Frustrating spins 1/2 and 1 on a 10-site fragment of the face-centred cubic lattice

Sites 1, 2, 3, 4, 6, 9 have spin s = 1/2; sites 5, 7, 8, 10 have spin s = 1. H = Σ J Sᵢ·Sⱼ over 20 bonds:
J = 1 on 1–5, 1–7, 1–8, 2–7, 3–8, 4–7, 6–8, 7–9, 8–9, 9–10
J = −1 on 5–10
J = x on 1–2, 1–3, 1–9, 2–9, 3–9, 5–7, 5–8, 7–10, 8–10
As x rises from 0, bound the first point x* at which the ground state's total spin changes.

Bounds are rounded outwards (lower ones down, upper ones up), and the intercepts and slopes of the states' lines are rounded up. Percentages come from the printed bounds.

Write H = A + xB. For x ≤ 0, Lieb–Mattis applies to the sublattices {1,2,3,4,6,9} and {5,7,8,10}, of spins 6×1/2 = 3 and 4×1 = 4, so S = 1. Let E be the lowest energy with S = 1, and F that of the other 7 sectors. Certified diagonalization (<0.1 s) gives, at x = 0:
S | multiplets | energy ≥ | slope ⟨B⟩ ≤
0 | 102 | −6.422 | 1.003
1 | 250 | −8.023 | 4.209
2 | 276 | −7.578 | 3.556
3 | 204 | −6.828 | 2.807
4 | 107 | −5.399 | 3.210
The 3 sectors left out have energy ≥ −3.430.

Split B into solvable pieces, with S(…) summing spins:
  0.5 S(1,9)·S(2,3) ≥ −0.5×1×(1 + 1) = −1
  S(5,10)·S(7,8) ≥ −2×(2 + 1) = −6
  0.25 S(1,2,9)² ≥ 0.25×(1/2)×(3/2) = 0.1875; likewise S(1,3,9)²
Pairs in several pieces get their full J: 2×0.5 = 1 on 1–2, 1–9 (and pairs equivalent by symmetry). Subtract the squares' s(s+1) terms, 1.5×0.75 = 1.125. So B ≥ −1 − 6 + 2×0.1875 − 1.125 = −7.75. By Weyl, F ≥ −7.578 − 7.75x while E's state at x = 0 gives E ≤ −8.022 + 4.209x, so x* ≥ 0.444/11.959 ≥ 0.0371.

E and F are concave, so they lie above their chords and below their states' lines ⟨A⟩ + x⟨B⟩. The spin holds while one of E's lines is under F's chords, and has changed once one of F's lines is under E's chords. A coarse scan first finds the spin changed at x = 0.5, so start there.
x = 0.5: E ≥ −7.117 with line −5.937 − 2.358x, and F ≥ −7.318 (S = 2) with line −5.768 − 3.097x.
  −8.022 + 4.209x minus F's chord is −0.444 at 0 and 1.4005 at 0.5, so x* ≥ 0.5×0.444/1.8445 ≥ 0.12.
  −5.768 − 3.097x minus E's chord is 2.255 at 0 and −0.1995 at 0.5, so x* ≤ 0.5×2.255/2.4545 ≤ 0.46.
x = 0.3: E ≥ −7.057 with line −7.525 + 1.565x, and F ≥ −6.985 (S = 2) with line −6.936 − 0.159x.
  [0, 0.3] is safe: at worst, where two of E's lines meet at 0.497/2.644, −7.230 < −7.207.
  −7.525 + 1.565x minus F's chord is −0.0705 at 0.3 and 0.5755 at 0.5, so x* ≥ 0.3 + 0.2×0.0705/0.646 ≥ 0.32.
  −5.768 − 3.097x minus E's chord is 0.3599 at 0.3 and −0.1995 at 0.5, so x* ≤ 0.3 + 0.2×0.3599/0.5594 ≤ 0.43.
x = 0.4: E ≥ −6.988 with line −6.887 − 0.249x, and F ≥ −7.078 (S = 2) with line −6.407 − 1.675x.
  −7.525 + 1.565x minus F's chord is −0.0705 at 0.3 and 0.179 at 0.4, so x* ≥ 0.3 + 0.1×0.0705/0.2495 ≥ 0.328.
  −6.407 − 1.675x minus E's chord is 0.1475 at 0.3 and −0.089 at 0.4, so x* ≤ 0.3 + 0.1×0.1475/0.2365 ≤ 0.363.
x = 0.35: E ≥ −7 with line −7.244 + 0.702x, and F ≥ −7.013 (S = 2) with line −6.686 − 0.93x.
  −7.244 + 0.702x minus F's chord is −0.0484 at 0.3 and 0.0147 at 0.35, so x* ≥ 0.3 + 0.05×0.0484/0.0631 ≥ 0.3383.
  −6.686 − 0.93x minus E's chord is 0.092 at 0.3 and −0.0115 at 0.35, so x* ≤ 0.3 + 0.05×0.092/0.1035 ≤ 0.3445.
x = 0.34: E ≥ −7.0072 with line −7.3069 + 0.8817x, and F ≥ −7.0036 (S = 2) with line −6.7387 − 0.7789x.
  [0.3, 0.34] is safe: at worst, at 0.34, −7.007 < −7.004.
  −7.3069 + 0.8817x minus F's chord is −0.003522 at 0.34 and 0.014695 at 0.35, so x* ≥ 0.34 + 0.01×0.003522/0.018217 ≥ 0.3419.
  −6.7387 − 0.7789x minus E's chord is 0.003674 at 0.34 and −0.011315 at 0.35, so x* ≤ 0.34 + 0.01×0.003674/0.014989 ≤ 0.3425.

So 0.3419 ≤ x* ≤ 0.3425. The width is 0.18% of the lower end, and Weyl's bound reached 11% of that end. To first order in x, S = 0 would cross at (−6.422 + 8.023)/(4.209 − 1.003) ≈ 0.499. Classical spins start to cant near 0.161. Further diagonalization finds a ground state with S = 2 at x = 0.344 and 0.5; S = 1 at x = 1, 1.5, 2, 3, 5 and 10.